Spin conditions in density-matrix bounds: OF₂⁺, (9e, 7o)

The model geometry is C2v, with these bond lengths in Å: each O–F 1.30. Angle: F1–O–F2 108°. H is the Coulomb Hamiltonian of 9 electrons in the 7 natural orbitals of a ²B₁ CASSCF/cc-pVDZ solution, with 8 inner orbitals (5 a₁, 3 b₂) kept full. This finite model is defined by its integrals in double precision, and its lower bounds say nothing about the continuum.

Orbitals (C2v labels; main atomic weights):
1 (a₂): nonbonding π; F 2p 100%
2 (b₁): π(O–F); F 2p 68%, O 2p 31%
3 (a₁): σ(O–F); O 2p 51%, F 2p 46%
4 (b₂): σ(O–F); F 2p 59%, O 2p 39%
5 (b₁): π*(O–F); O 2p 68%, F 2p 32%
6 (a₁): σ*(O–F); F 2p 49%, O 2p 31%
7 (b₂): σ*(O–F); O 2p 49%, F 2p 41%

The determinant Φ with occupations |2222100⟩ and unpaired spins up lies at −272.9835 hartree. E is H's lowest doublet eigenvalue, in millihartree (mEh) from there, and −E will be called the correlation energy. How much does each way of imposing the spin tighten the lower bound, and can the bounds order the doublet and the quartet of this H?

Energy bounds are rounded outwards (lower ones down, upper ones up). The gaps and percentages that follow come from the printed numbers.

⟨H⟩ is linear in the one- and two-electron density matrices (the moments), so its minimum under conditions that every state obeys is a lower bound, here certified in interval arithmetic. The minimizing moments are called the optimum. With annihilators a, occupations n = a†a and their total N, ⟨B†B⟩ ≥ 0 for any linear combination B of monomials aa (D), a†a† (Q) or a†a (G). For aaa (T1) or a†aa (T2), the three-electron terms cancel in ⟨B†B + BB†⟩ ≥ 0. T2′ is ⟨B†B + CC†⟩ ≥ 0, where C is of type a†aa and B adds single annihilators to it.

Full CI (124 ²B₁ functions) gives a state Ψ with the leading weights |2222100⟩ 0.910, |2211111⟩ 0.021, |2202120⟩ 0.011, |2121201⟩ 0.010, |1221210⟩ 0.0096, |2112210⟩ 0.0095 and occupations 1.983, 1.977, 1.930, 1.926, 1.037, 0.081, 0.065. Ψ proves E ≤ −154.922 and is numerically exact, so a lower bound's gap to that is its own slack. The lowest quartet (⁴B₂, led by |1222110⟩ 0.767, |2122101⟩ 0.141) is at most 166.590 and the lowest sextet (⁶B₁, led by |1122111⟩ 0.886, |1112121⟩ 0.066) is at most 584.3.

With only ⟨X(N − 9)⟩ = 0, for X = 1 or a†a, every spin is admitted. ⟨X(S_z − 1/2)⟩ = 0 admits every S ≥ 1/2. ⟨S²⟩ = 3/4 can also be put on spin-averaged moments. One can also fix ⟨S²⟩ together with any S_z of the doublet. In the top component, S_z = 1/2, which is Ψ's and has 5 ↑ and 4 ↓ electrons, ⟨S₋S₊⟩ = 3/4 − 1/2×3/2 = 0, so ⟨XS₊⟩ = 0 as well.

Lower bounds on E, with gaps over the correlation energy:
imposed | moments | DQG | DQG+T1 | DQG+T1+T2′ | seconds | ⟨S²⟩ at DQG
no spin | 197 | −170.64 (10%) | −164.29 (6.0%) | −156.883 (1.3%) | 0.09/0.2/0.9 | 0.76
S², averaged | 197 | −170.59 (10%) | −164.04 (5.9%) | −156.880 (1.3%) | 0.08/0.2/0.8 | 0.75
S_z = 1/2 alone | 483 | −164.76 (6.4%) | −160.27 (3.5%) | −155.684 (0.49%) | 0.3/0.6/4.1 | 0.76
S², S_z = 1/2, S₊ | 483 | −164.61 (6.3%) | −160.14 (3.4%) | −155.661 (0.48%) | 0.3/0.6/4.1 | 0.75

The top component closes 38% of the averaged DQG gap. In a true doublet, the projection theorem gives that component's n↑, n↓ = n/2 ± 2/3 ⟨s·S⟩ for an orbital with occupation n and spin s. At the DQG optima (uncertified):
orbital | n↑, n↓ in Ψ | top component | averaged n | averaged ⟨s·S⟩ | implied n↑, n↓
1 | 0.999, 0.983 | 0.999, 0.976 | 1.976 | 0.011 | 0.995, 0.981
2 | 0.999, 0.979 | 0.998, 0.974 | 1.973 | 0.009 | 0.993, 0.981
3 | 0.965, 0.966 | 0.959, 0.960 | 1.916 | 0.012 | 0.966, 0.950
4 | 0.961, 0.965 | 0.958, 0.964 | 1.919 | −0.003 | 0.958, 0.962
5 | 0.998, 0.040 | 0.996, 0.049 | 1.042 | 0.721 | 1.002, 0.040
6 | 0.043, 0.038 | 0.049, 0.041 | 0.091 | −0.006 | 0.042, 0.050
7 | 0.035, 0.030 | 0.041, 0.036 | 0.083 | 0.005 | 0.045, 0.038
No doublet has n₅↑ = 1.002.

With S_z = 1/2 alone, the DQG optimum breaks ⟨XS₊⟩ = 0 for X = a†₄↓a₄↑.
term of XS₊ | Ψ | that optimum
a†₁↑a†₄↓a₄↑a₁↓ | −0.001 | −0.001
a†₂↑a†₄↓a₄↑a₂↓ | −0.001 | −0.002
a†₃↑a†₄↓a₄↑a₃↓ | −0.011 | −0.008
n₄↓ − n₄↑n₄↓ | 0.023 | 0.020
a†₄↓a†₅↑a₅↓a₄↑ | −0.001 | −0.001
a†₄↓a†₆↑a₆↓a₄↑ | −0.003 | −0.009
a†₄↓a†₇↑a₇↓a₄↑ | −0.007 | −0.004
sum | −0.001 (0 before rounding) | −0.005

Even in the top component, the DQG optimum violates T1, for example on orbitals 3, 4 [σ(O–F)] and 6, 7 [σ*(O–F)]. Take B₁ = a₇↓a₃↓a₃↑ and B₂ = a₆↓a₄↓a₃↑ (braces are anticommutators).
rounded mean of | Ψ | DQG
{B₁†, B₁} = n₃↑n₃↓n₇↓ + (1−n₃↑)(1−n₃↓)(1−n₇↓) = 1 − n₃↑ − n₃↓ − n₇↓ + n₃↑n₃↓ + n₃↑n₇↓ + n₃↓n₇↓ | 0.025 | 0.035
{B₂†, B₂} = n₃↑n₄↓n₆↓ + (1−n₃↑)(1−n₄↓)(1−n₆↓) | 0.017 | 0.006
{B₁†, B₂} = [n₃↑ + (1−n₃↑)]a†₃↓a†₇↓a₆↓a₄↓ = a†₃↓a†₇↓a₆↓a₄↓ | 0.020 | 0.021
In the last column the cross term's size exceeds the Cauchy–Schwarz limit √(0.035×0.006) = 0.014. For B = B₁ − 2B₂, ⟨B†B + BB†⟩ = 0.035 + 4×0.006 − 4×0.021 = −0.025, against 0.013 in Ψ. Alone, this 2×2 block gives E ≥ −164.42, closing 2.0% of the gap.

There too, the DQG optimum violates T2, for example on orbitals 3, 4 [σ(O–F)] and 6, 7 [σ*(O–F)]. Take B₁ = a†₆↑a₇↓a₃↓ and B₂ = a†₆↑a₆↓a₄↓.
rounded mean of | Ψ | DQG
{B₁†, B₁} = n₃↓(1−n₆↑)n₇↓ + (1−n₃↓)n₆↑(1−n₇↓) = n₆↑ − n₃↓n₆↑ + n₃↓n₇↓ − n₆↑n₇↓ | 0.027 | 0.036
{B₂†, B₂} = n₄↓(1−n₆↑)n₆↓ + (1−n₄↓)n₆↑(1−n₆↓) | 0.017 | 0.006
{B₁†, B₂} = [(1−n₆↑) + n₆↑]a†₃↓a†₇↓a₆↓a₄↓ = a†₃↓a†₇↓a₆↓a₄↓ | 0.020 | 0.021
In the last column the cross term's size exceeds the Cauchy–Schwarz limit √(0.036×0.006) = 0.015. For B = B₁ − 2B₂, ⟨B†B + BB†⟩ = 0.036 + 4×0.006 − 4×0.021 = −0.024, against 0.015 in Ψ. Alone, this 2×2 block gives E ≥ −164.41, closing 2.1% of the gap.

With averaged moments, the DQG optimum violates T1, for example on orbitals 3, 4 [σ(O–F)] and 6, 7 [σ*(O–F)]. Take B₁ = a₇↑a₃↓a₃↑ and B₂ = a₆↑a₄↑a₃↓.
rounded mean of | averaged Ψ | DQG
{B₁†, B₁} = n₃↑n₃↓n₇↑ + (1−n₃↑)(1−n₃↓)(1−n₇↑) = 1 − n₃↑ − n₃↓ − n₇↑ + n₃↑n₃↓ + n₃↑n₇↑ + n₃↓n₇↑ | 0.027 | 0.040
{B₂†, B₂} = n₃↓n₄↑n₆↑ + (1−n₃↓)(1−n₄↑)(1−n₆↑) | 0.019 | 0.004
{B₁†, B₂} = −[n₃↓ + (1−n₃↓)]a†₃↑a†₇↑a₆↑a₄↑ = −a†₃↑a†₇↑a₆↑a₄↑ | −0.021 | −0.024
In the last column the cross term's size exceeds the Cauchy–Schwarz limit √(0.040×0.004) = 0.013. For B = B₁ + 2B₂, ⟨B†B + BB†⟩ = 0.040 + 4×0.004 − 4×0.024 = −0.040, against 0.019 in the averaged Ψ.

The quartet is bounded with averaged moments and ⟨S²⟩ = 15/4. With the top component's bounds and the two trial energies, that encloses its height above the doublet.
conditions | quartet ≥ | at least | at most
DQG | 68.1 | 68.1 − (−154.922) = 223.022 | 166.590 − (−164.61) = 331.200
DQG+T1 | 87.9 | 87.9 − (−154.922) = 242.822 | 166.590 − (−160.14) = 326.730
DQG+T1+T2′ | 110.0 | 110.0 − (−154.922) = 264.922 | 166.590 − (−155.661) = 322.251
DQG proves that the doublet is the lower of the two in these orbitals, and the last rung pins the splitting to a width of 57.329, or 18% of the trial energies' difference.